Density-matrix bounds for triplet PCP as P1–C–P2 bends, (6e, 6o)

The model geometry, chosen for the triplet, is linear, with these bond lengths in Å: each C–P 1.63. From there the angle P1–C–P2 is set to θ = 90°, 105°, 120°, 135°, 150°, 165° and 180°. At each point H is the Coulomb Hamiltonian of 6 electrons in the 6 natural orbitals of a ³B₁ CASSCF/def2-SVP solution, with 15 inner orbitals (7 a₁, 1 a₂, 1 b₁, 6 b₂) kept full. The orbitals are instead those of ³A₂ at 90°. This finite model is defined by its integrals in double precision, and its lower bounds say nothing about the continuum.

Orbitals at 165° (C2v labels; main atomic weights):
1 (b₁): π(C–P); C 2p 51%, P 3p 48%
2 (a₁): in-plane π(C–P); C 2p 50%, P 3p 48%
3 (a₂): nonbonding π; P 3p 100%
4 (b₂): nonbonding; P 3p 100%
5 (a₁): in-plane π*(C–P); P 3p 52%, C 2p 47%
6 (b₁): π*(C–P); P 3p 52%, C 2p 48%

E(θ) is H's lowest triplet eigenvalue, in millihartree (mEh) from −719.005 hartree. The correlation energy will mean its depth below Φ, the high-spin determinant of these orbitals with most weight in that state. How do the lower bounds hold up along this path, and what do they prove about its shape?

Energy bounds are rounded outwards (lower ones down, upper ones up). The gaps and percentages that follow come from the printed numbers.

⟨H⟩ is linear in the one- and two-electron density matrices (the moments), so its minimum under conditions that every state obeys is a lower bound, here certified in interval arithmetic. The minimizing moments are called the optimum. With annihilators a, occupations n = a†a and their total N, ⟨B†B⟩ ≥ 0 for any linear combination B of monomials aa (D), a†a† (Q) or a†a (G). For aaa (T1) or a†aa (T2), the three-electron terms cancel in ⟨B†B + BB†⟩ ≥ 0. With S_z = S = 1, the sum rules are ⟨X(N↑ − 4)⟩ = ⟨X(N↓ − 2)⟩ = ⟨XS₊⟩ = 0 for X = 1 or a†a.

Full CI gives the trial state Ψ, which is numerically exact, so the gaps below are the lower bounds' own slack.
θ | state | natural occupations | weight of Φ | correlation energy | E ≤
90° | ³A₂ | 1.94 1.91 1.00 1.00 0.09 0.06 | 0.90 | 59.8 | −8.138
105° | ³B₁ | 1.89 1.83 1.01 0.99 0.18 0.11 | 0.81 | 99.6 | −3.081
120° | ³B₁ | 1.89 1.85 1.01 0.99 0.15 0.11 | 0.83 | 96.6 | −45.921
135° | ³B₁ | 1.89 1.87 1.00 1.00 0.13 0.10 | 0.84 | 94.3 | −70.312
150° | ³B₁ | 1.89 1.89 1.00 1.00 0.12 0.10 | 0.85 | 92.5 | −84.291
165° | ³B₁ | 1.90 1.89 1.00 1.00 0.11 0.10 | 0.85 | 91.2 | −91.628
180° | ³B₁ | 1.90 1.90 1.00 1.00 0.10 0.10 | 0.85 | 90.7 | −93.931

Lower bounds, with each gap as a share of the correlation energy:
θ | DQ | DQG | DQG+T1 | DQG+T1+T2
90° | −178.0 (284%) | −13.62 (9.2%) | −10.043 (3.2%) | −8.580 (0.74%)
105° | −234 (232%) | −11.62 (8.6%) | −6.59 (3.5%) | −4.009 (0.93%)
120° | −268 (230%) | −52.56 (6.9%) | −48.37 (2.5%) | −46.682 (0.79%)
135° | −291 (234%) | −76.60 (6.7%) | −72.63 (2.5%) | −71.070 (0.80%)
150° | −305 (239%) | −90.29 (6.5%) | −86.63 (2.5%) | −85.062 (0.83%)
165° | −313 (243%) | −97.44 (6.4%) | −94.02 (2.6%) | −92.407 (0.85%)
180° | −315 (244%) | −99.68 (6.3%) | −96.35 (2.7%) | −94.711 (0.86%)
mean seconds | 0.07 | 0.1 | 0.3 | 1.3

Next is the DQG optimum, uncertified. An eigenvalue is the least value of a condition's mean square over B with coefficients of norm 1 (– if above −10⁻⁵).
θ | DQG gap | largest difference from Ψ's occupations | T1 eigenvalue | T2 eigenvalue | gap closed by T1
90° | 5.482 | 0.024 | −0.012 | −0.020 | 65%
105° | 8.539 | 0.089 | −0.025 | −0.025 | 59%
120° | 6.639 | 0.013 | −0.016 | −0.017 | 63%
135° | 6.288 | 0.010 | −0.014 | −0.016 | 63%
150° | 5.999 | 0.011 | −0.012 | −0.016 | 61%
165° | 5.812 | 0.011 | −0.012 | −0.016 | 59%
180° | 5.749 | 0.011 | −0.012 | −0.015 | 58%

At 105°, where the DQG gap is largest in mEh, Ψ has the leading weights |221100⟩ 0.810, |211110⟩ 0.054, |201120⟩ 0.036 (digits are occupations of that point's natural orbitals, in order). The DQG optimum violates T1, for example on orbitals 3 [nonbonding π] and 4 [nonbonding]. For B = a₄↑a₃↓a₃↑ (braces are anticommutators), {B†, B} = n₃↑n₃↓n₄↑ + (1−n₃↑)(1−n₃↓)(1−n₄↑) = 1 − n₃↑ − n₃↓ − n₄↑ + n₃↑n₃↓ + n₃↑n₄↑ + n₃↓n₄↑ has the mean 0.001 in Ψ, but −0.020 in that optimum. Alone, this inequality gives E ≥ −11.31, closing 3.6% of the gap.

That optimum also violates T2, for example on orbitals 3 [nonbonding π], 4 [nonbonding] and 6 [π*(C–P)]. For B = a†₆↑a₄↑a₃↓, {B†, B} = n₃↓n₄↑(1−n₆↑) + (1−n₃↓)(1−n₄↑)n₆↑ = n₆↑ + n₃↓n₄↑ − n₃↓n₆↑ − n₄↑n₆↑ has the mean 0.009 in Ψ, but −0.013 in that optimum. Alone, this inequality gives E ≥ −11.53, closing 1.1% of the gap.

At 165°, Ψ has the leading weights |221100⟩ 0.852, |211110⟩ 0.038, |121101⟩ 0.038. The DQG optimum violates T1, for example on orbitals 1 [π(C–P)], 2 [in-plane π(C–P)], 3 [nonbonding π] and 4 [nonbonding]. Take B₁ = a₄↑a₂↓a₁↓ and B₂ = a₄↓a₄↑a₃↓.
rounded mean of | Ψ | DQG
{B₁†, B₁} = n₁↓n₂↓n₄↑ + (1−n₁↓)(1−n₂↓)(1−n₄↑) = 1 − n₁↓ − n₂↓ − n₄↑ + n₁↓n₂↓ + n₁↓n₄↑ + n₂↓n₄↑ | 0.873 | 0.872
{B₂†, B₂} = n₃↓n₄↑n₄↓ + (1−n₃↓)(1−n₄↑)(1−n₄↓) | 0.003 | −0.001
{B₁†, B₂} = −[n₄↑ + (1−n₄↑)]a†₁↓a†₂↓a₄↓a₃↓ = −a†₁↓a†₂↓a₄↓a₃↓ | −0.038 | −0.062
The last column's −0.001 for B₂ is already impossible, and the cross term makes it worse. For B = B₁ + 9B₂, ⟨B†B + BB†⟩ = 0.872 − 81×0.001 − 18×0.062 = −0.325, against 0.432 in Ψ. Alone, this 2×2 block gives E ≥ −97.40, closing 0.7% of the gap.

That optimum also violates T2, for example on orbitals 2 [in-plane π(C–P)], 3 [nonbonding π], 4 [nonbonding] and 6 [π*(C–P)]. Take B₁ = a†₄↓a₆↑a₃↓ and B₂ = a†₂↓a₃↓a₃↑.
rounded mean of | Ψ | DQG
{B₁†, B₁} = n₃↓(1−n₄↓)n₆↑ + (1−n₃↓)n₄↓(1−n₆↑) = n₄↓ − n₃↓n₄↓ + n₃↓n₆↑ − n₄↓n₆↑ | 0.0421 | 0.0460
{B₂†, B₂} = (1−n₂↓)n₃↑n₃↓ + n₂↓(1−n₃↑)(1−n₃↓) | 0.0036 | 0.0006
{B₁†, B₂} = −[n₃↓ + (1−n₃↓)]a†₂↓a†₆↑a₄↓a₃↑ = −a†₂↓a†₆↑a₄↓a₃↑ | 0.0100 | 0.0157
In the last column the cross term's size exceeds the Cauchy–Schwarz limit √(0.0460×0.0006) = 0.0053. For B = B₁ − 2B₂, ⟨B†B + BB†⟩ = 0.0460 + 4×0.0006 − 4×0.0157 = −0.0144, against 0.0165 in Ψ. Alone, this 2×2 block gives E ≥ −97.42, closing 0.3% of the gap.

At 180°, Ψ has the leading weights |221100⟩ 0.854, |121110⟩ 0.038, |211101⟩ 0.038. The DQG optimum violates T1, for example on orbitals 1, 2 [π(C–P)] and 3, 4 [nonbonding π]. Take B₁ = a₄↑a₂↓a₁↓ and B₂ = a₄↓a₄↑a₃↓.
rounded mean of | Ψ | DQG
{B₁†, B₁} = n₁↓n₂↓n₄↑ + (1−n₁↓)(1−n₂↓)(1−n₄↑) = 1 − n₁↓ − n₂↓ − n₄↑ + n₁↓n₂↓ + n₁↓n₄↑ + n₂↓n₄↑ | 0.874 | 0.872
{B₂†, B₂} = n₃↓n₄↑n₄↓ + (1−n₃↓)(1−n₄↑)(1−n₄↓) | 0.003 | −0.001
{B₁†, B₂} = −[n₄↑ + (1−n₄↑)]a†₁↓a†₂↓a₄↓a₃↓ = −a†₁↓a†₂↓a₄↓a₃↓ | −0.040 | −0.062
The last column's −0.001 for B₂ is already impossible, and the cross term makes it worse. For B = B₁ + 9B₂, ⟨B†B + BB†⟩ = 0.872 − 81×0.001 − 18×0.062 = −0.325, against 0.397 in Ψ. Alone, this 2×2 block, the better of two tried, gives E ≥ −99.63, closing 0.9% of the gap.

One point's lower bound and another's upper bound enclose E(105°) − E(180°), which the trial energies put at 90.85.
conditions | at least | at most | width over that
DQG | −11.62 − (−93.931) = 82.311 | −3.081 − (−99.68) = 96.599 | 16%
DQG+T1 | −6.59 − (−93.931) = 87.341 | −3.081 − (−96.35) = 93.269 | 6.5%
DQG+T1+T2 | −4.009 − (−93.931) = 89.922 | −3.081 − (−94.711) = 91.63 | 1.9%
DQG+T1+T2 proves that 180° is the lowest of these points in this orbital space, whereas DQG+T1 cannot rule out 165°.